Bound states of a network with three attractive vertices and three leads

The wires are AB, AD, BC, BD, EF of length 1; CE of length 2. Half-infinite leads start at D and E (two of them). A continuous ψ has the energy ∫ψ′² + Σαψ(vertex)², with α = −3 at C, E and F; α = 0 at B; α = 2 at A and D. Count the levels λ = −κ² below the continuum, and bound them.

Bounds on λ and κ are rounded outwards (lower ones down, upper ones up), and for the supersolution κ coth κℓ is rounded down and κ/sinh κℓ up. Percentages and factors come from the printed bounds, and are rounded up.

For given vertex values, named after the vertices, the least energy is approached with ψ linear on the wires and nearly constant on the leads:

4A² + 3B² − 3C²/2 + 4D² − 3E²/2 − 2F² − 2AB − 2AD − 2BC − 2BD − CE − 2EF
= −2(F + E/2)² − (E + C/2)² − (5/4)(C + 4B/5)² + 4(A − B/4 − D/4)² + (71/20)(B − 25D/71)² + (235/71)D².

With three negative squares, there are exactly three negative levels.

Cutting every wire at its midpoint lowers all levels, and forcing ψ = 0 at a vertex's neighbours raises the lowest. Either way, each attractive vertex is left at the centre of a star, whose κ solves one equation.

vertex | cut star | pinned star
C | κ[tanh(κ/2) + tanh(κ)] = 3, κ ≤ 1.803 | κ[coth(κ) + coth(2κ)] = 3, κ ≥ 1.4
E | κ[2 + tanh(κ/2) + tanh(κ)] = 3, κ ≤ 0.945 | κ[2 + coth(κ) + coth(2κ)] = 3, κ ≥ 0.587
F | κ[tanh(κ/2)] = 3, κ ≤ 3.244 | κ[coth(κ)] = 3, κ ≥ 2.98

So −10.6 ≤ λ₁ ≤ −8.88.

For given vertex values, the least energy plus κ²∫ψ² is a quadratic form. Its matrix Q has the diagonal α + κ×(leads) + Σκ coth κℓ and the off-diagonals −κ/sinh κℓ. At κ = 3, (κ coth κℓ, κ/sinh κℓ) is (3.014, 0.300) for ℓ = 1; (3.000, 0.015) for ℓ = 2. Rounded down and applied to (1, 1, 1, 1, 1, 22), Q gives

A: 8.028×1 − 0.300×(1 + 1) = 7.428
B: 9.042×1 − 0.300×(1 + 1 + 1) = 8.142
C: 3.014×1 − 0.300×1 − 0.015×1 = 2.699
D: 11.028×1 − 0.300×(1 + 1) = 10.428
E: 9.014×1 − 0.015×1 − 0.300×22 = 2.399
F: 0.014×22 − 0.300×1 = 0.008

Such a positive vector with no negative row (a supersolution) makes Q positive semidefinite, so λ₁ ≥ −9. In general Q has one negative pivot for each level below −κ². Take the pivots from A to F.

At κ = 2.996 they are 8.02, 9.02, 3.00, 11.0, 9.00, 0.00099, and at 2.995 the negative one is F's −2.5×10⁻⁶, so −8.9761 ≤ λ₁ ≤ −8.9700.
At κ = 1.472 they are 5.27, 4.81, 0.010, 5.09, −0.00077, 659, and at 1.471 the negative ones are E's −0.98 and F's −0.84, so −2.1668 ≤ λ₂ ≤ −2.1638.
At κ = 0.377 they are 4.09, 2.91, −1.69, 3.83, −0.488, 0.0016, and at 0.376 the negative ones are C's −1.7, E's −0.49 and F's −0.0087, so −0.14213 ≤ λ₃ ≤ −0.14137.

Against those upper bounds, κ² of the deepest cut stars overstates the binding energies by at most 18%, 51% and a factor of 6.4, and the supersolution, with κ set just above the numerical ground state's, overstates the first by at most 0.34%.